Bounds on ground-state correlations in the t–J model on the sawtooth chain at n = 5/6

Spin-½ electrons move on an infinite one-dimensional lattice with sites A and B in each cell, and the operators c are projected so that no site is doubly occupied. Each cell's bonds, with the far end's cell offset in brackets, are of two types:
  α (base): A–A(1)
  β (teeth): A–B, B–A(1)
Coordination numbers are 4 for A, and 2 for B.

  H = Σ_bonds [−t T_ij + J(S_i·S_j − (1/4) n_i n_j)],

with T_ij = Σ_σ (c†_iσ c_jσ + h.c.), n_i = n_i↑ + n_i↓ and S_i the spin at i. Here t = 1 and J = 1. There are n = 5/6 electrons per site, or 5/3 per cell, and e is the ground-state energy per site. What can be proved about ⟨S(A0)·S(A1)⟩ and ⟨n(B0)⟩ and about other local means, in any ground state averaged over the translations and point symmetries of H? Sites are named by position, so B1 is site B of cell 1.

Bounds and proved ranges are rounded outwards (lower ends down, upper ends up). Percentages and ratios come from the printed numbers.

Averaging also over spin rotations changes none of the means bounded here. The state's expectation values (moments) have the given density, and obey four more kinds of constraint. Minimizing and maximizing a mean over all symmetric moments that do so is a semidefinite program, whose dual certifies the range.

Positivity: ⟨O†O⟩ ≥ 0 for every O on one bond, and for all linear combinations of the following. Operators are taken from windows: those of radius 0 to 4, counted in bonds, around the site A0 hold 1, 5, 9, 13 and 17 sites. The largest supplies c_i. That of radius 1 supplies S_i; n_i; c†_i c_j; c_i c_j; ñ_i c_j; S_i c_j; S_i S_j; S_i c_l; ñ_i c_l. Here a pair i, j is a bond; l is two bonds from i; ñ_i = n_i − 2/3. Adjoints and all spin components are included. Positivity is also imposed for all O on the sites A0 B0 A1 B1 A2. These involve 499 moments and give e ≥ −1.0485.

Energy: a ground state lies below every trial state. Uncorrelated sites, filled at random, have energy −25/96. A Fermi sea with one fixed spin direction on each site in a tripled cell (a net spin of 0.08 per site, densities that differ by up to 0.31 on equivalent sites) gives e ≤ −0.6301. Matrix-product states of bond dimension 16, 40 and 100 give e ≤ −1.0079, −1.0091 and −1.0093. So the moments' energy is held below −1.0093.

Stationarity: ⟨[H, O]⟩ = 0 for every number-conserving O. A search among O of low degree gave eight independent equations with no new moments, raising the bound to −1.0481. An example follows. We write S_ij = ½ c†_i σ c_j + h.c. (σ being the Pauli matrices).
O = Σ_σ c†_iσ c_jσ − h.c., with i = B1, j = A1, gives after merging equivalent terms
  −2⟨n(A1)⟩ + 2⟨n(B1)⟩ + ⟨T(A1,B1)⟩ − ⟨T(A1,A2)⟩ + ⟨T(A0,B1)⟩ + ⟨T(B0,B1)⟩ − 0.5⟨n(A1) T(B1,A2)⟩ + 0.5⟨n(B1) T(A1,A2)⟩ + 2⟨S(A1)·S(B1,A2)⟩ − 2⟨S(B1)·S(A1,A2)⟩ + 0.25⟨n(A0) T(A1,B1)⟩ − 0.5⟨n(A1) T(A0,B1)⟩ − ⟨S(A0)·S(A1,B1)⟩ + 2⟨S(A1)·S(A0,B1)⟩ + 0.25⟨n(B0) T(A1,B1)⟩ − 0.5⟨n(A1) T(B0,B1)⟩ − ⟨S(B0)·S(A1,B1)⟩ + 2⟨S(A1)·S(B0,B1)⟩ = 0.
Without stationarity, the moments found at the lowest and highest ⟨S(A0)·S(A1)⟩ make it −0.36 and 0.14.

Stability: the state is a ground state of H − μN for some chemical potential μ, so ⟨O†[H − μN, O]⟩ ≥ 0. This is imposed for linear combinations of one-site operators from the window of radius 1. Since μ is unknown, they have to conserve N. For Hermitian O it is the sum rule ⟨[O, [H, O]]⟩ ≥ 0:
  O = n(A0) gives 2⟨T(A0,B0)⟩ + 2⟨T(A0,A1)⟩ ≥ 0;
  O = Sᶻ(A0) gives 0.5⟨T(A0,B0)⟩ − (4/3)⟨S(A0)·S(B0)⟩ + 0.5⟨T(A0,A1)⟩ − (4/3)⟨S(A0)·S(A1)⟩ ≥ 0.

The table has the proved ranges as constraints are added, and then as some are weakened again.
constraints | ⟨S(A0)·S(A1)⟩ | ⟨n(B0)⟩ | seconds
single bonds and energy | −0.750 to 0.216 | 0.666 to 1.000 | <0.1
positivity and energy | −0.250 to 0.032 | 0.793 to 0.950 | 3
+ stationarity | −0.222 to 0.016 | 0.846 to 0.909 | 3
+ stability | −0.222 to 0.016 | 0.846 to 0.909 | 3
all four, with the mean-field ceiling −0.6301 | −0.466 to 0.205 | 0.666 to 0.988 | 3
no energy ceiling | −0.480 to 0.205 | 0.666 to 1.000 | 3
no energy ceiling and no stability | −0.480 to 0.245 | 0.666 to 1.000 | 3
For ⟨S(A0)·S(A1)⟩, stationarity narrows the range by 16%. With no ceiling it is 2.9 times as wide, and there stability cuts 5.5% of the range. For ⟨n(B0)⟩, stationarity narrows the range by 60%. With no ceiling it is 5.3 times as wide.

With all constraints, the proved ranges are these, beside uncertified values.
mean | bonds apart | proved range | best trial state | mean field
⟨n(B0)⟩ | 0 | 0.846 to 0.909 | 0.872 | 0.874
⟨n(A0)⟩ | 0 | 0.758 to 0.821 | 0.795 | 0.793
⟨T(A0,B0)⟩ | 1 | 0.246 to 0.322 | 0.296 | 0.162
⟨T(A0,A1)⟩ | 1 | 0.258 to 0.459 | 0.325 | 0.207
⟨T(A0,B1)⟩ | 2 | −0.263 to 0.086 | −0.082 | −0.162
⟨T(B0,B1)⟩ | 2 | −0.237 to 0.150 | −0.035 | 0.000
⟨T(A0,A2)⟩ | 2 | −0.296 to 0.135 | −0.075 | 0.000
⟨S(A0)·S(A1)⟩ | 1 | −0.222 to 0.016 | −0.077 | −0.083
⟨S(A0)·S(B0)⟩ | 1 | −0.323 to −0.183 | −0.270 | −0.083
⟨S(A0)·S(A2)⟩ | 2 | −0.320 to 0.150 | 0.001 | −0.075
⟨S(A0)·S(B1)⟩ | 2 | −0.169 to 0.152 | 0.013 | 0.172
⟨S(B0)·S(B1)⟩ | 2 | −0.103 to 0.184 | 0.080 | −0.080
⟨n(A0) n(A1)⟩ | 1 | 0.518 to 0.651 | 0.602 | 0.586
⟨n(A0) n(B0)⟩ | 1 | 0.666 to 0.697 | 0.671 | 0.667
⟨n(A0) n(A2)⟩ | 2 | 0.520 to 0.687 | 0.622 | 0.618
⟨n(B0) n(B1)⟩ | 2 | 0.692 to 0.819 | 0.749 | 0.759

The sign of the spin correlation is antiferromagnetic for ⟨S(A0)·S(B0)⟩, and left open for ⟨S(A0)·S(A1)⟩, ⟨S(A0)·S(A2)⟩, ⟨S(A0)·S(B1)⟩ and ⟨S(B0)·S(B1)⟩. The ranges prove, for instance, ⟨n(B0)⟩ > ⟨n(A0)⟩, ⟨n(A0) n(B0)⟩ > ⟨n(A0) n(A1)⟩ and ⟨n(B0) n(B1)⟩ > ⟨n(A0) n(A2)⟩. They exclude the mean-field value of ⟨T(A0,B0)⟩, ⟨T(A0,A1)⟩, ⟨S(A0)·S(B0)⟩ and ⟨S(A0)·S(B1)⟩. The energy itself is known to 5.2% of the 0.7489 gained over the uncorrelated sites: −1.0481 ≤ e ≤ −1.0093.